Kerr modes with hopping on a pentagon

The a are boson annihilation operators, with no limit on the numbers n = a†a. Enclose the lowest eigenvalue E₀ of
  (a) H = 6a₁†a₁ + 6a₂†a₂ + 6a₃†a₃ + 6a₄†a₄ + 6a₅†a₅ + 3a₁†²a₁² + 3a₂†²a₂² + 3a₃†²a₃² + 3a₄†²a₄² + 3a₅†²a₅² − (8a₁ + 8a₂ + 8a₃ + 8a₄ + 8a₅ + 2a₂†a₁ + 2a₅†a₁ + 2a₃†a₂ + 2a₄†a₃ + 2a₅†a₄ + h.c.)
  (b) H = 4a₁†a₁ + a₂†a₂ + 4a₃†a₃ + 4a₄†a₄ + 4a₅†a₅ + a₁†²a₁² + a₂†²a₂² + a₃†²a₃² + 2a₄†²a₄² + 2a₅†²a₅² − (8a₁ + 8a₂ + 8a₃ + 6a₄ + 6a₅ + a₂†a₁ + 3a₅†a₁ + a₃†a₂ + 3a₄†a₃ + a₅†a₄ + h.c.)
  (c) H = −8a₁†a₁ − 8a₂†a₂ − 8a₃†a₃ − 8a₄†a₄ − 8a₅†a₅ + 3a₁†²a₁² + 3a₂†²a₂² + 3a₃†²a₃² + 3a₄†²a₄² + 3a₅†²a₅² − (6a₁ + 6a₂ + 6a₃ + 6a₄ + 6a₅ + 4a₂†a₁ + 4a₅†a₁ + 4a₃†a₂ + 4a₄†a₃ + 4a₅†a₄ + h.c.)
  (d) H = −8a₁†a₁ − 8a₂†a₂ − 8a₃†a₃ − 8a₄†a₄ − 8a₅†a₅ + a₁†²a₁² + a₂†²a₂² + a₃†²a₃² + a₄†²a₄² + a₅†²a₅² − (3a₁ + 3a₂ + 3a₃ + 3a₄ + 3a₅ + a₂†a₁ + a₅†a₁ + a₃†a₂ + a₄†a₃ + a₅†a₄ + h.c.)

(a) With |A|² = A†A, put each term that changes the n's into a square:
  2|a₁ − a₂|² = 2a₁†a₁ + 2a₂†a₂ − (2a₂†a₁ + h.c.)
  2|a₁ − a₅|² = 2a₁†a₁ + 2a₅†a₅ − (2a₅†a₁ + h.c.)
  2|a₂ − a₃|² = 2a₂†a₂ + 2a₃†a₃ − (2a₃†a₂ + h.c.)
  2|a₃ − a₄|² = 2a₃†a₃ + 2a₄†a₄ − (2a₄†a₃ + h.c.)
  2|a₄ − a₅|² = 2a₄†a₄ + 2a₅†a₅ − (2a₅†a₄ + h.c.)
  8|−1 + a₁|² = 8 + 8a₁†a₁ − (8a₁ + h.c.)
  8|−1 + a₂|² = 8 + 8a₂†a₂ − (8a₂ + h.c.)
  8|−1 + a₃|² = 8 + 8a₃†a₃ − (8a₃ + h.c.)
  8|−1 + a₄|² = 8 + 8a₄†a₄ − (8a₄ + h.c.)
  8|−1 + a₅|² = 8 + 8a₅†a₅ − (8a₅ + h.c.)
Since a†²a² = n(n − 1), what is left is −40 and a function of each whole number n:
  3n₁(n₁ − 1) − 6n₁ ≥ −6, at n₁ = 1
  3n₂(n₂ − 1) − 6n₂ ≥ −6, at n₂ = 1
  3n₃(n₃ − 1) − 6n₃ ≥ −6, at n₃ = 1
  3n₄(n₄ − 1) − 6n₄ ≥ −6, at n₄ = 1
  3n₅(n₅ − 1) − 6n₅ ≥ −6, at n₅ = 1
The squares are nonnegative, so adding all this gives E₀ ≥ −70.

For an upper bound, take coherent states with α = (1, 1, 1, 1, 1), which replace each a and a† by its α. Then ⟨H⟩ = 6 + 6 + 6 + 6 + 6 + 3 + 3 + 3 + 3 + 3 − 16 − 16 − 16 − 16 − 16 − 4 − 4 − 4 − 4 − 4 = −55.

Hence −70 ≤ E₀ ≤ −55, a gap of 27% of the trial energy's depth below the vacuum (at 0).

(b) Take
  |a₁ − a₂|² = a₁†a₁ + a₂†a₂ − (a₂†a₁ + h.c.)
  (1/4)|3a₁ − 4a₅|² = (9/4)a₁†a₁ + 4a₅†a₅ − (3a₅†a₁ + h.c.)
  |a₂ − a₃|² = a₂†a₂ + a₃†a₃ − (a₃†a₂ + h.c.)
  (1/4)|3a₃ − 4a₄|² = (9/4)a₃†a₃ + 4a₄†a₄ − (3a₄†a₃ + h.c.)
  |a₄ − a₅|² = a₄†a₄ + a₅†a₅ − (a₅†a₄ + h.c.)
  (8/15)|−5 + 3a₁|² = 40/3 + (24/5)a₁†a₁ − (8a₁ + h.c.)
  (8/15)|−5 + 3a₂|² = 40/3 + (24/5)a₂†a₂ − (8a₂ + h.c.)
  (8/15)|−5 + 3a₃|² = 40/3 + (24/5)a₃†a₃ − (8a₃ + h.c.)
  |−3 + 2a₄|² = 9 + 4a₄†a₄ − (6a₄ + h.c.)
  |−3 + 2a₅|² = 9 + 4a₅†a₅ − (6a₅ + h.c.)
What is left is −58 and
  n₁(n₁ − 1) − (81/20)n₁ ≥ −123/20, at n₁ = 3
  n₂(n₂ − 1) − (29/5)n₂ ≥ −57/5, at n₂ = 3
  n₃(n₃ − 1) − (81/20)n₃ ≥ −123/20, at n₃ = 3
  2n₄(n₄ − 1) − 5n₄ ≥ −6, at n₄ = 2
  2n₅(n₅ − 1) − 5n₅ ≥ −6, at n₅ = 2
So E₀ ≥ −937/10 = −93.7.

For an upper bound, take coherent states with α = (1.6, 1.6, 1.6, 1.2, 1.2). Then ⟨H⟩ = 4·2.56 + 2.56 + 4·2.56 + 4·1.44 + 4·1.44 + 6.5536 + 6.5536 + 6.5536 + 2·2.0736 + 2·2.0736 − 16·1.6 − 16·1.6 − 16·1.6 − 12·1.2 − 12·1.2 − 2·2.56 − 6·1.92 − 2·2.56 − 6·1.92 − 2·1.44 = −79.2448.

Hence −93.7 ≤ E₀ ≤ −79.2448, a gap of 18% of the trial energy's depth below the vacuum (at 0).

(c) Take
  4|a₁ − a₂|² = 4a₁†a₁ + 4a₂†a₂ − (4a₂†a₁ + h.c.)
  4|a₁ − a₅|² = 4a₁†a₁ + 4a₅†a₅ − (4a₅†a₁ + h.c.)
  4|a₂ − a₃|² = 4a₂†a₂ + 4a₃†a₃ − (4a₃†a₂ + h.c.)
  4|a₃ − a₄|² = 4a₃†a₃ + 4a₄†a₄ − (4a₄†a₃ + h.c.)
  4|a₄ − a₅|² = 4a₄†a₄ + 4a₅†a₅ − (4a₅†a₄ + h.c.)
  3|−2 + a₁|² = 12 + 3a₁†a₁ − (6a₁ + h.c.)
  3|−2 + a₂|² = 12 + 3a₂†a₂ − (6a₂ + h.c.)
  3|−2 + a₃|² = 12 + 3a₃†a₃ − (6a₃ + h.c.)
  3|−2 + a₄|² = 12 + 3a₄†a₄ − (6a₄ + h.c.)
  3|−2 + a₅|² = 12 + 3a₅†a₅ − (6a₅ + h.c.)
What is left is −60 and
  3n₁(n₁ − 1) − 19n₁ ≥ −40, at n₁ = 4
  3n₂(n₂ − 1) − 19n₂ ≥ −40, at n₂ = 4
  3n₃(n₃ − 1) − 19n₃ ≥ −40, at n₃ = 4
  3n₄(n₄ − 1) − 19n₄ ≥ −40, at n₄ = 4
  3n₅(n₅ − 1) − 19n₅ ≥ −40, at n₅ = 4
So E₀ ≥ −260.

For an upper bound, take coherent states with α = (1.8, 1.8, 1.8, 1.8, 1.8). Then ⟨H⟩ = −8·3.24 − 8·3.24 − 8·3.24 − 8·3.24 − 8·3.24 + 3·10.4976 + 3·10.4976 + 3·10.4976 + 3·10.4976 + 3·10.4976 − 12·1.8 − 12·1.8 − 12·1.8 − 12·1.8 − 12·1.8 − 8·3.24 − 8·3.24 − 8·3.24 − 8·3.24 − 8·3.24 = −209.736.

Hence −260 ≤ E₀ ≤ −209.736, a gap of 24% of the trial energy's depth below the vacuum (at 0).

(d) Take
  |a₁ − a₂|² = a₁†a₁ + a₂†a₂ − (a₂†a₁ + h.c.)
  |a₁ − a₅|² = a₁†a₁ + a₅†a₅ − (a₅†a₁ + h.c.)
  |a₂ − a₃|² = a₂†a₂ + a₃†a₃ − (a₃†a₂ + h.c.)
  |a₃ − a₄|² = a₃†a₃ + a₄†a₄ − (a₄†a₃ + h.c.)
  |a₄ − a₅|² = a₄†a₄ + a₅†a₅ − (a₅†a₄ + h.c.)
  (3/2)|−2 + a₁|² = 6 + (3/2)a₁†a₁ − (3a₁ + h.c.)
  (3/2)|−2 + a₂|² = 6 + (3/2)a₂†a₂ − (3a₂ + h.c.)
  (3/2)|−2 + a₃|² = 6 + (3/2)a₃†a₃ − (3a₃ + h.c.)
  (3/2)|−2 + a₄|² = 6 + (3/2)a₄†a₄ − (3a₄ + h.c.)
  (3/2)|−2 + a₅|² = 6 + (3/2)a₅†a₅ − (3a₅ + h.c.)
What is left is −30 and
  n₁(n₁ − 1) − (23/2)n₁ ≥ −39, at n₁ = 6
  n₂(n₂ − 1) − (23/2)n₂ ≥ −39, at n₂ = 6
  n₃(n₃ − 1) − (23/2)n₃ ≥ −39, at n₃ = 6
  n₄(n₄ − 1) − (23/2)n₄ ≥ −39, at n₄ = 6
  n₅(n₅ − 1) − (23/2)n₅ ≥ −39, at n₅ = 6
So E₀ ≥ −225.

For an upper bound, take coherent states with α = (2.5, 2.5, 2.5, 2.5, 2.5). Then ⟨H⟩ = −8·6.25 − 8·6.25 − 8·6.25 − 8·6.25 − 8·6.25 + 39.0625 + 39.0625 + 39.0625 + 39.0625 + 39.0625 − 6·2.5 − 6·2.5 − 6·2.5 − 6·2.5 − 6·2.5 − 2·6.25 − 2·6.25 − 2·6.25 − 2·6.25 − 2·6.25 = −192.1875.

Hence −225 ≤ E₀ ≤ −192.1875, a gap of 17% of the trial energy's depth below the vacuum (at 0).